10 repelling beads joined by 12 springs

Classical beads a to j move in three dimensions. Each of the springs ab, bc, bi, bj, cd, de, df, dj, fg, gh, gi, gj has the energy r²/2, and each of the 45 pairs of beads adds 1/r, r being their distance. Springs can cross. Enclose the lowest energy E₀.

Bounds are rounded outwards (lower ones down, upper ones up), the best c down, and energies in other dimensions up. Gaps come from the printed bounds.

For any w > 0, 1/r ≥ m(w) − wr²/2 with m = (3/2)w^(1/3), and equality at w = 1/r³. Giving each pair a weight w leaves Σ m(w) plus a quadratic form in the positions, with the matrix Ω = L − L(w), where L is the springs' graph Laplacian and L(w) that of the weights. So Ω ⪰ 0 proves E₀ ≥ Σ m(w).

Equal weights. The degrees are 1, 4, 2, 4, 1, 2, 4, 1, 2, 3, and det(λ − L) = λ(λ³ − 7λ² + 12λ − 5)²(λ³ − 10λ² + 27λ − 20). Its lowest nonzero root, 0.622797, must cover the eigenvalue 10w of L(w), so w = 0.06227 (rounded down) and E₀ ≥ 26.75.

Paths. There are 12, 18, 9, 6 pairs at graph distances D = 1, 2, 3, 4. Try w = c/D³. By Cauchy–Schwarz a pair's r² is at most D times the sum of r² along a shortest path, so it loads each spring there by c/D², shared equally among such paths. The loads, divided by c, are
bj dj gj: 1 + 3/4 + 3/9 + 2/16 = 2.2083
ab de gh: 1 + 3/4 + 2/9 + 3/16 = 2.1597
bc bi cd df fg gi: 1 + 3/4 + 2/9 + (3/2)/16 = 2.066
Loads up to 1 keep Ω ⪰ 0, so c ≈ 0.4528. The unrounded c gives m ≈ 1.1519, 0.5759, 0.3840, 0.2880 and E₀ ≥ 29.37. Testing Ω directly allows c = 0.5512, for 31.36.

Free weights. E is convex in the Gram matrix of the beads, so its minimum in 9 dimensions is easy to find, and its unrounded distances give the best w, here rounded down.
pairs | D | r | w | m
ab de gh | 1 | 1.335 | 0.42 | 1.1233
bc bi cd df fg gi | 1 | 1.367 | 0.391 | 1.0969
bj dj gj | 1 | 1.296 | 0.458 | 1.1562
ac ai ce ef fh hi | 2 | 2.274 | 0.085 | 0.6595
aj ej hj | 2 | 2.623 | 0.0554 | 0.5718
bd bg dg | 2 | 2.223 | 0.0909 | 0.6744
cf ci fi | 2 | 2.479 | 0.0656 | 0.6050
cj fj ij | 2 | 1.458 | 0.322 | 1.0281
ad ag be bh dh eg | 3 | 3.445 | 0.0244 | 0.4351
bf cg di | 3 | 2.717 | 0.0498 | 0.5519
ae ah eh | 4 | 4.535 | 0.0107 | 0.3305
af ch ei | 4 | 4.051 | 0.015 | 0.3699
Ω has the diagonal 0.269, 2.06, 0.53, 2.06, 0.269, 0.53, 2.06, 0.269, 0.53, 0.494, and exact elimination finds only the positive pivots 0.269, 0.811, 0.279, 0.983, 0.08, 0.1, 0.07, 0.003, 0.002. So E₀ ≥ 32.382. Weights of 14 digits (<0.01 s) give 32.397462, and with the best of 150 descents in 3D,
32.397462 ≤ E₀ ≤ 32.397463.

Relative to the upper bound, the gap is 17% with equal weights, 9.3% with paths, 3.2% with the best c and under 0.0001% with free weights. The relaxed optimum spans 3 dimensions (numerically), with Σx² = 15.8, 15.8, 0.0629 along its principal axes. The best energies found in 1D (42.0122) and in 2D (32.3983) obey the same bound.